Ising model on the quartz net, with J₁, J₂, Y and h

The infinite quartz net has sites (1,0,0), (0,1,1), (1,1,2), repeated with periods (2,0,0), (0,2,0) and (0,0,3), with metric R² = 2x² + 2xy + 2y² + z². Each site has a spin σ = ±1, and H = Σ J σᵢσⱼ + Σ Y σᵢσⱼσₖσₗ − Σ h σᵢ, counting each pair once, with couplings labelled by symmetry class. Y acts on every image of the tetrahedron (1,0,0), (0,1,1), (1,1,2), (1,0,3) (2 per site).

class | R² | example | pairs per site
1 | 3 | (1,0,0) to (0,1,1) | 2
2 | 6 | (1,0,0) to (1,1,2) | 2

Bound the ground-state energy per site, E₀, for (J₁, J₂, Y, h) = (4, 2, 1, 20), (−3, 3, −1, 1) and (4, 1, −1, 1).

With spatial averages M = ⟨σ⟩, C = ⟨σᵢσⱼ⟩ and U = ⟨σᵢσⱼσₖσₗ⟩, the energy per site is E = 2J₁C₁ + 2J₂C₂ + 2YU − hM. An inequality that holds in every state of a small cluster can be averaged over all the cluster's symmetry images. That makes it a linear constraint on these moments in any configuration, periodic or not. Below, a, b, c, … are the values on a cluster's sites, in order, and brackets give the classes of their pairs. Each step adds a constraint that the last optimum violates, and minimizes E again. The steps were picked from a wider search, with the final certificate known.

For (4, 2, 1, 20), E = −20M + 8C₁ + 4C₂ + 2U. Term by term, E ≥ −34 at the moments (M, C₁, C₂, U) = (1, −1, −1, −1).
On the pair a (1,0,0), b (0,1,1) [in class 1], L₁ = ⟨(1−a)(1−b)⟩ = 1 − 2M + C₁ ≥ 0. It was −2 at the last optimum; now linear programming gives E ≥ −18 at (1, 1, −1, −1).
On (1,0,0), (1,1,2) [in class 2], L₂ = ⟨(1−a)(1−b)⟩ = 1 − 2M + C₂ ≥ 0. It was −2; now E ≥ −14 at (0, −1, −1, −1).
On the right triangle a (1,0,0), b (0,1,1), c (1,1,2) [ab, bc in class 1; ac in 2], ⟨(a+b+c)²⟩ = 3 + 4C₁ + 2C₂ ≥ 1, as the sum is odd, so L₃ = 1 + 2C₁ + C₂ ≥ 0. It was −2; now E ≥ −38/3 at (1/3, −1/3, −1/3, −1).
On the tetrahedron a (1,0,0), b (0,1,1), c (1,1,2), d (1,0,3), add these lines, whose means follow the arrows:
  ab + cd → 2C₁
  abcd → U
Over 2⁴ states the least sum is −1, so L₄ = 1 + 2C₁ + U ≥ 0. It was −2/3; now E ≥ −12 at (1/2, 0, 0, −1).
The certificate is E + 12 = 6L₁ + 4L₂ + L₄ + (1 + U), in which no term is negative. From above, a search of periodic cells suggests σ = −1 only where z ≡ 0 mod 4 (12-site cell). Per cell 12 of 24 and 12 of 24 pairs are antiparallel, which matches the optimum, so E₀ = −12.
Relative to the ordering energy (a uniformly random configuration’s energy minus this one’s), 12, the gap went 183%, 50%, 17%, 5.6%, 0, and dropping one constraint reopens it to 83% (L₁), 50% (L₂) or 5.6% (L₄). For general couplings the multipliers are (h − 4J₂)/2 on L₁, 2J₂ on L₂, (4J₁ + 4J₂ − h)/4 on L₄ and (8Y + h − 4J₁ − 4J₂)/4 on (1 + U). Varying h alone, the proof holds for 16 ≤ h ≤ 24. Below 16 the structure is beaten by σ = −1 only where y ≡ 0 mod 2 (3-site cell), with moments (1/3, −1/3, −1/3, −1/3).

For (−3, 3, −1, 1), E = −M − 6C₁ + 6C₂ − 2U. With L₁ to L₄, E ≥ −14 at (0, 1, −1, 1).
On the sites of L₃, (a−b+c)² ≥ 1 gives L₅ = 1 − 2C₁ + C₂ ≥ 0. It was −2; now E ≥ −8 at (0, 0, −1, 1).
The certificate is E + 8 = (1/2)L₂ + 3L₅ + (5/2)(1 + C₂) + 2(1 − U). Take σ = −1 only where z ≡ 0, 1 mod 4 (12-site cell). Per cell 12 of 24 and 24 of 24 pairs are antiparallel, which matches the optimum, so E₀ = −8.
Relative to the ordering energy, 8, the gap went 75%, 0, and dropping one constraint reopens it to 6.3% (L₂) or 75% (L₅). The simpler choice of σ = −1 only where x + y + z ≡ 0 mod 2 (6-site cell) has moments (0, 1/3, −1/3, −1/3), so the certificate's nonzero terms are L₂ = 2/3, 1 + C₂ = 2/3 and 1 − U = 4/3, and it lies (1/2)·(2/3) + (5/2)·(2/3) + 2·(4/3) = 14/3 above the lower bound.

For (4, 1, −1, 1), E = −M + 8C₁ + 2C₂ − 2U. With L₁ to L₅, E ≥ −8 at (0, −1, 1, 1).
The certificate is E + 8 = (1/2)L₁ + 2L₃ + (7/2)(1 + C₁) + 2(1 − U). Take σ = −1 only where z ≡ 0 mod 2 (6-site cell). Per cell 12 of 12 and 0 of 12 pairs are antiparallel, which matches the optimum, so E₀ = −8.
Relative to the ordering energy, 8, dropping one constraint reopens the gap to 13% (L₁) or 50% (L₃). As C₂ = 1 + L₃ − 2(1 + C₁), and C₂ ≤ 1 always, any configuration within ε of E₀ has 1 − (4/7)ε ≤ C₂ ≤ 1.

The searches whose results were kept took 0.7 s.